The ground-state spin of Ni₆Cr₄ as a polyhedron of 4 triangles and 6 quadrilaterals

Sites 1, 2, 3, 5, 7, 9 are Ni²⁺ (s = 1); sites 4, 6, 8, 10 are Cr³⁺ (s = 3/2). H = Σ J Sᵢ·Sⱼ over 18 bonds (model values, cm⁻¹):
J = 20 on 1–2, 1–3, 2–3, 4–8, 4–10, 5–6, 6–7, 6–9, 8–10
J = 8 on 1–8, 2–10, 3–4, 4–5, 4–7, 5–10, 7–8, 8–9, 9–10
Without diagonalizing, which total spin from 0 to 12 has the least energy E(S)? M is the total Sᶻ.

Bounds are rounded outwards (lower ones down, upper ones up) unless marked “about”. Differences and the percentage come from the printed bounds.

Lieb–Mattis fails on the loop 1–2–3–1, with its 3 antiferromagnetic bonds. A best collinear state turns 2, 4, 6, 8 down and frustrates 1–3, 4–8, 5–10, 9–10, for an energy −393 + 2×89 = −215 and |M| = 1.

S(A) sums the spins on the sites A, and a ⊗ b → c gives the sizes of two spins and of their sum. In a coupled state Sᵢ acts as gᵢS(A) (projection theorem), with g = 1 at first. Joining A to B adds the energy K times the product S(A)·S(B), where K = Σ J gᵢgⱼ over the bonds between them:
  Align S(5,7,9) to 3: g = 1/3.
  S₁ with S₃, 1 ⊗ 1 → 1: product (2 − 2 − 2)/2 = −1, K = 20, energy −20; g scales by 1/2 and 1/2.
  S₄ with S₈, 3/2 ⊗ 3/2 → 2: product (6 − 3.75 − 3.75)/2 = −0.75, K = 20, energy −15; g scales by 1/2 and 1/2.
  S(1,3) with S₁₀, 1 ⊗ 3/2 → 5/2: product (8.75 − 2 − 3.75)/2 = 1.5, K = 0, energy 0; g scales by (2 + 1.5)/8.75 = 2/5 and 3/5.
  S(1,3,10) with S₂, 5/2 ⊗ 1 → 3/2: product (3.75 − 8.75 − 2)/2 = −3.5, K = 2×20×(1/5) + 8×(3/5) = 12.8, energy −44.8; g scales by (8.75 − 3.5)/3.75 = 7/5 and −2/5.
  S(1,2,3,10) with S(4,8), 3/2 ⊗ 2 → 1/2: product (0.75 − 3.75 − 6)/2 = −4.5, K = 2×8×(7/25)×(1/2) + 2×20×(1/2)×(21/25) = 19.04, energy −85.68; g scales by (3.75 − 4.5)/0.75 = −1 and 2.
  S(5,7,9) with S₆, 3 ⊗ 3/2 → 3/2: product (3.75 − 12 − 3.75)/2 = −6, K = 3×20×(1/3) = 20, energy −120; g scales by (12 − 6)/3.75 = 8/5 and −3/5.
  S(1,2,3,4,8,10) with S(5,6,7,9), 1/2 ⊗ 3/2 → 1: product (2 − 0.75 − 3.75)/2 = −1.25, K = 4×8×(8/15) + 2×8×(−21/25)×(8/15) = 3712/375, energy −928/75.
So min E ≤ −20 − 15 − 44.8 − 85.68 − 120 − 928/75 = −22339/75, with S = 1. A matrix-product state certifies E(1) ≤ −320.9. Any sector with a lower bound above that is out.

Split H − 62M into solvable pieces, whose minima add up to a lower bound. M′ is a piece's own M:
  8 S₁·S₈ − 12M′ is least at 1 ⊗ 3/2 → 1/2: 8×(−2.5) − 12×(1/2) = −26; likewise S₂·S₁₀ and S₃·S₄
  7.2 S₆·S(5,7) − 16M′ is least at 3/2 ⊗ 2 → 3/2: 7.2×(−3) − 16×(3/2) = −45.6; likewise S₆·S(5,9) and S₆·S(7,9)
  5.6 S₆·S(5,7,9) − 14M′ is least at 3/2 ⊗ 3 → 3/2: 5.6×(−6) − 14×(3/2) = −54.6
  10 S(1,2,3)² − 50M′ is least at spin 2: 10×6 − 50×2 = −40
  4 S(4,5,10)² − 16M′ is least at spin 1: 4×2 − 16×1 = −8; likewise S(4,7,8)² and S(8,9,10)²
  6 S(4,8,10)² − 18M′ is least at spin 1/2: 6×0.75 − 18×(1/2) = −4.5
Bonds in several pieces get their full J: 12 + 8 = 20 on 4–8; 2×7.2 + 5.6 = 20 on 5–6 (and bonds equivalent by symmetry). The pieces' fields total 50 + 12 = 62 on 1, 2, 3; 18 + 2×16 + 12 = 62 on 4, 8, 10; 3×16 + 14 = 62 on 5, 6, 7, 9. Subtract the squares' s(s+1) terms, 241.5. The sum is −3×26 − 3×45.6 − 54.6 − 40 − 3×8 − 4.5 − 241.5 = −579.4, so at M = S, E(S) ≥ −579.4 + 62S. That reaches −320.9 at S ≈ 4.17, and excludes S ≥ 5.

A moment bound minimizes ⟨H⟩ requiring only ⟨O†O⟩ ≥ 0 for spin polynomials O of a given degree (at degree 3, scalars and vectors on connected sites), and that S² acts as S(S+1) in the moments used. Optimality adds two facts about a sector's lowest state: ⟨[H, Sᵢ·Sⱼ×Sₖ]⟩ = 0, and ⟨[O, [H, O]]⟩ ≥ 0 for O = Σ c Sᵢ·Sⱼ. Certified bounds on E(S) (costs are for S = 1), with a dash where one wasn't run:
S | multiplets | degree 1 (12 moments, <0.1 s) ≥ | degree 2 (216, 0.1 s) ≥ | + optimality (216, 0.2 s) ≥ | + degree 3 (1335, 2 s) ≥ | trial ≤
0 | 1220 | −416.44 | −329.06 | −327.64 | −319.77 | −316.90
1 | 3321 | −425.03 | −331.52 | −330.02 | −323.85 | −320.90
2 | 4551 | −416.05 | −319.99 | −318.33 | −312.52 | −310.18
3 | 4733 | −394.36 | −294.12 | – | – | –
4 | 4065 | −360.61 | −256.29 | – | – | –
The spins not listed are already excluded.

Degree 1 removes none; degree 2 removes S = 2, 3 and 4; optimality removes none; degree 3 removes S = 0. E(1) is enclosed to 2.95 cm⁻¹ (0.92% of 320.9). So the ground state has S = 1, as the collinear state suggests. The lowest level of another spin lies between −319.77 + 320.9 = 1.13 and −316.9 + 323.85 = 6.95 cm⁻¹ higher. In H − hM, no higher spin crosses before h = −312.52 + 320.9 = 8.38 cm⁻¹, about 9.0 T at g = 2 (0.9337 cm⁻¹ per tesla).

Uncertified mean ⟨Sᶻᵢ⟩ at M = S = 1 in the last relaxation (trial state in brackets): 0.05 (0.04) on {1,2,3}, −0.10 (−0.09) on {4,8,10}, 0.62 (0.63) on {5,7,9}, −0.73 (−0.74) on {6}. Over all sites they add up to M, apart from rounding.